A ladder of bounds on the lowest ¹Σ⁺, ³Σ⁺ and ³Π levels of two electrons on charges 5/2 and 5/4 at R = 2.5 bohr

Two electrons move in the continuum around fixed point charges: X(1) and X(2) are a distance R apart, where R = 2.5. In atomic units Ĥ = h₁ + h₂ + 1/r₁₂, with h = −∇²/2 − (5/2)/r_X(1) − (5/4)/r_X(2). Energies omit the Coulomb energy among the centres, (25/8)/2.5 = 1.25. The point group is C∞v, of whose rotations about the z axis only multiples of 45° are used to sort the states. In each of the sectors ¹Σ⁺ (totally symmetric), ³Σ⁺ and ³Π (transforming like x), the levels are E₀ ≤ E₁ ≤ …, with each multiplet counted once. Enclose E₀.

Bounds are rounded outwards (lower ones and ρ down, upper ones up). Percentage gaps come from the printed numbers.

The simplest bound unites the centres. With the hydrogen-like g_A = −∇²/2 − 3.75/r_A, h = (2/3)g_X(1) + (1/3)g_X(2), so dropping the repulsion and filling each g's shells gives at least −14.0625 for singlets (1s²) and −8.7890625 for triplets (1s 2s). The states of h below −0.358 are counted by the eigenvalues above 1 of its Birman–Schwinger kernel. Expanding that in 1300 Sturmians, with a bound on the rest, shows that eigenvalue number 30 is at most 0.978, so there are only 29: 9×σ + 6×π + 3×δ + φ. Gaussian orbitals |i⟩ approximate those, and 4×σ + 2×π more allow for correlation. Bounds on their residuals prove h ≥ Σ eᵢ|i⟩⟨i| − 0.358(1 − P), where P projects on all 37. These are the main ones used below, with their radius about the centre of charge, their mean inverse distance from each kind of centre (which shows where they sit) and their e:

orbital | √⟨r²⟩ | ⟨1/r_X(1)⟩ | ⟨1/r_X(2)⟩ | e
1σ | 1.07 | 2.50 | 0.40 | −3.630
2σ | 1.81 | 0.51 | 1.23 | −1.811
1π | 2.08 | 0.65 | 0.40 | −1.242
3σ | 2.72 | 0.66 | 0.28 | −1.119
4σ | 2.2 | 0.62 | 0.70 | −1.043
2π | 3.1 | 0.39 | 0.44 | −0.793
5σ | 3.8 | 0.31 | 0.42 | −0.760
3π | 4.5 | 0.32 | 0.24 | −0.618
4π | 4.8 | 0.25 | 0.26 | −0.460

¹Σ⁺ has 13·14/2 (σ⊗σ) + 8·9/2 (π⊗π) + 3·4/2 (δ⊗δ) + 1·2/2 (φ⊗φ) = 134 configurations. ³Σ⁺ has 13·12/2 (σ⊗σ) + 8·7/2 (π⊗π) + 3·2/2 (δ⊗δ) = 109 configurations. ³Π has 13·8 (σ⊗π) + 8·3 (π⊗δ) + 3·1 (δ⊗φ) = 131 configurations. Without repulsion a configuration has its bare energy, the sum of its e. A state with an electron outside P is only known to lie above −3.630 − 0.358 = −3.988, a ceiling on every bound from these orbitals. Bazley's projection restores part of the repulsion: by Cauchy–Schwarz, 1/r₁₂ is at least the operator that is (Q r₁₂ Q)⁻¹ on a set Q of configurations and 0 elsewhere, so that replacement lowers every level.

Alone in Q, a configuration is lifted by 1/⟨r₁₂⟩, which is less than its true ⟨1/r₁₂⟩, while the others stay at their bare energies. The lowest few are:

sector | configuration | bare | ⟨r₁₂⟩ | bare + 1/⟨r₁₂⟩ | ⟨1/r₁₂⟩
¹Σ⁺ | (1σ)² | −3.630 − 3.630 = −7.260 | 0.8779 | −6.12 | 1.56
¹Σ⁺ | 1σ 2σ | −3.630 − 1.811 = −5.441 | 2.380 | −5.02 | 0.517
¹Σ⁺ | 1σ 3σ | −3.630 − 1.119 = −4.749 | 2.195 | −4.29 | 0.638
¹Σ⁺ | 1σ 4σ | −3.630 − 1.043 = −4.673 | 2.359 | −4.25 | 0.617
³Σ⁺ | 1σ 2σ | −3.630 − 1.811 = −5.441 | 2.433 | −5.03 | 0.464
³Σ⁺ | 1σ 3σ | −3.630 − 1.119 = −4.749 | 2.259 | −4.31 | 0.528
³Σ⁺ | 1σ 4σ | −3.630 − 1.043 = −4.673 | 2.434 | −4.26 | 0.519
³Σ⁺ | 1σ 5σ | −3.630 − 0.760 = −4.390 | 4.056 | −4.14 | 0.291
³Π | 1σ 1π | −3.630 − 1.242 = −4.872 | 2.064 | −4.39 | 0.582
³Π | 1σ 2π | −3.630 − 0.793 = −4.423 | 3.210 | −4.11 | 0.377
³Π | 1σ 3π | −3.630 − 0.618 = −4.248 | 4.161 | −4.01 | 0.303
³Π | 1σ 4π | −3.630 − 0.460 = −4.090 | 4.732 | −3.88 | 0.250

With Q made of all configurations of the lowest orbitals (18 s in all), each sector's first two levels are bounded as follows:

orbitals | size of Q in ¹Σ⁺ | E₀ ≥ | E₁ ≥ | size of Q in ³Σ⁺ | E₀ ≥ | E₁ ≥ | size of Q in ³Π | E₀ ≥ | E₁ ≥
1 | 1 | −6.121 | −5.441 | 0 | −5.441 | −4.749 | 0 | −4.872 | −4.423
2 | 3 | −6.114 | −5.011 | 1 | −5.030 | −4.749 | 0 | −4.872 | −4.423
4 | 4 | −6.111 | −5.010 | 1 | −5.030 | −4.749 | 2 | −4.423 | −4.388
5 | 7 | −6.092 | −5.009 | 3 | −5.028 | −4.673 | 3 | −4.423 | −4.385
8 | 13 | −6.083 | −4.997 | 7 | −5.019 | −4.390 | 8 | −4.385 | −4.248
13 | 22 | −6.080 | −4.992 | 13 | −5.016 | −4.314 | 18 | −4.379 | −4.092
18 | 47 | −6.073 | −4.990 | 34 | −5.014 | −4.308 | 36 | −4.378 | −4.091
29 | 73 | −6.071 | −4.989 | 54 | −5.013 | −4.307 | 75 | −4.376 | −4.089
33 | 101 | −6.028 | −4.981 | 79 | −5.008 | −4.300 | 101 | −4.374 | −4.085
37 | 134 | −5.965 | −4.973 | 109 | −5.003 | −4.293 | 131 | −4.363 | −4.081

For a normalized ψ of K symmetrized correlated Gaussians, λ = ⟨Ĥ⟩ is an upper bound and r = (Ĥ − λ)ψ is the residual. If λ < ρ ≤ E₁, then (Ĥ − E₀)(Ĥ − ρ) ≥ 0, which gives Temple's E₀ ≥ λ − ‖r‖²/(ρ − λ). Even with half its kinetic energy, h is certified to stay above −7.3. So with T the electrons' kinetic energy and any s > 0, Ĥ + c ≥ (T + s)/2 for c = 14.6 + s/2. Dividing the product by Ĥ + c discounts the residual's short wavelengths, and gives the weighted bound E₀ ≥ λ − μ(ρ + c)/(ρ − λ) for a certified μ ≥ 2⟨r|(T + s)⁻¹|r⟩. Both norms are rounded up far enough to cover the rounding of λ.

¹Σ⁺ has ρ = −4.973, s = 5 and c = 17.1:

K | λ | ‖r‖² | μ | Temple's bound | weighted bound | seconds
2 | −5.715 | 16.7 | 0.266 | −28.3 | −10.063 | 0.1
4 | −5.817 | 10.9 | 0.0748 | −18.8 | −6.892 | 0.2
8 | −5.846 | 6.25 | 0.0190 | −13.01 | −6.110 | 0.5
16 | −5.8544 | 3.70 | 0.00368 | −10.06 | −5.9051 | 0.9
32 | −5.85590 | 1.39 | 0.000360 | −7.44 | −5.86085 | 2.1
64 | −5.856047 | 0.412 | 2.51×10⁻⁵ | −6.323 | −5.856392 | 4.6
128 | −5.8560571 | 0.210 | 1.76×10⁻⁶ | −6.094 | −5.8560813 | 13

In the last row ρ − λ = 0.8830571, so the weighted bound subtracts 1.76×10⁻⁶·12.127/0.8830571 ≤ 0.0000242.

³Σ⁺ has ρ = −4.293, s = 5 and c = 17.1:

K | λ | ‖r‖² | μ | Temple's bound | weighted bound | seconds
4 | −4.942 | 8.70 | 0.0837 | −18.4 | −6.594 | 0.2
8 | −4.980 | 5.51 | 0.0244 | −13.01 | −5.435 | 0.5
16 | −4.9938 | 2.60 | 0.00547 | −8.71 | −5.0938 | 1.2
32 | −4.9964 | 1.40 | 0.000687 | −6.99 | −5.0090 | 2.4
64 | −4.99678 | 0.485 | 6.68×10⁻⁵ | −5.686 | −4.99800 | 5.5
128 | −4.9968069 | 0.200 | 4.61×10⁻⁶ | −5.281 | −4.9968908 | 14
256 | −4.9968084 | 0.121 | 1.00×10⁻⁶ | −5.169 | −4.9968266 | 39

In the last row ρ − λ = 0.7038084, so the weighted bound subtracts 1.00×10⁻⁶·12.807/0.7038084 ≤ 0.0000182.

³Π has ρ = −4.081, s = 5 and c = 17.1 (its Gaussians also reach ³Φ, which Bazley's bound puts above −3.988):

K | λ | ‖r‖² | μ | Temple's bound | weighted bound | seconds
4 | −4.312 | 7.88 | 0.0566 | −38.5 | −7.502 | 0.3
8 | −4.343 | 4.14 | 0.0145 | −20.2 | −5.064 | 0.6
16 | −4.351 | 2.01 | 0.00335 | −11.80 | −4.513 | 1.3
32 | −4.3533 | 1.06 | 0.000477 | −8.25 | −4.3762 | 2.6
64 | −4.35359 | 0.409 | 7.41×10⁻⁵ | −5.86 | −4.35713 | 6.1
128 | −4.353625 | 0.207 | 1.37×10⁻⁵ | −5.113 | −4.354280 | 16
256 | −4.353630 | 0.181 | 3.67×10⁻⁶ | −5.018 | −4.353806 | 55

In the last row ρ − λ = 0.272630, so the weighted bound subtracts 3.67×10⁻⁶·13.019/0.272630 ≤ 0.000176.

Here are the lower bounds together. In brackets is each one's gap to the best upper bound, relative to the ionization energy (the ion's ground energy, from a separate trial function, less this level's upper bound: −3.628 + 5.856 = 2.228 for ¹Σ⁺, −3.628 + 4.996 = 1.368 for ³Σ⁺, −3.628 + 4.353 = 0.725 for ³Π).

method | ¹Σ⁺ | ³Σ⁺ | ³Π
united centres | −14.063 (368%) | −8.79 (277%) | −8.79 (612%)
bare | −7.260 (63%) | −5.441 (32%) | −4.872 (71%)
Bazley, one configuration | −6.121 (12%) | −5.030 (2.4%) | −4.423 (9.6%)
Bazley, 37 orbitals | −5.965 (4.9%) | −5.003 (0.45%) | −4.363 (1.3%)
Temple | −6.094 (11%) | −5.169 (13%) | −5.018 (92%)
weighted | −5.8560813 (0.0011%) | −4.9968266 (0.0013%) | −4.353806 (0.024%)
E₀ ∈ | [−5.8560813, −5.8560571] | [−4.9968266, −4.9968084] | [−4.353806, −4.353630]

³Σ⁺ − ¹Σ⁺ is in [0.8592305, 0.8592729], and the first row whose bound on ³Σ⁺ proves that order is "bare". ³Π − ¹Σ⁺ is in [1.5022511, 1.5024513], and the first row whose bound on ³Π proves that order is "bare". Adding 1.25 for the centres puts ¹Σ⁺ above −4.607, at least 0.178 above separated centres with two 1s electrons on a charge 5/2 (at most −(5/2 − 5/16)² ≤ −4.785, by a screened 1s² trial function). Adding 1.25 for the centres puts ³Σ⁺ above −3.747, at least 0.159 above separated centres with one 1s electron on a charge 5/2 and one 1s electron on a charge 5/4 (−25/8 − 25/32 = −3.90625). The lowest triplet is ³Σ⁺, as the same methods give ³Π ≥ −4.353806, ³Δ ≥ −4.014 and at least −3.988 in every other sector. The last trial functions have these means, which are not bounds (Σ runs over the electrons, and equivalent centres are averaged):

state | kinetic energy | r₁₂ | 1/r₁₂ | Σ1/r_X(1) | Σ1/r_X(2)
¹Σ⁺ | 4.792 | 1.10 | 1.240 | 4.340 | 0.831
³Σ⁺ | 4.055 | 2.63 | 0.421 | 2.945 | 1.689
³Π | 3.584 | 2.67 | 0.448 | 2.951 | 0.808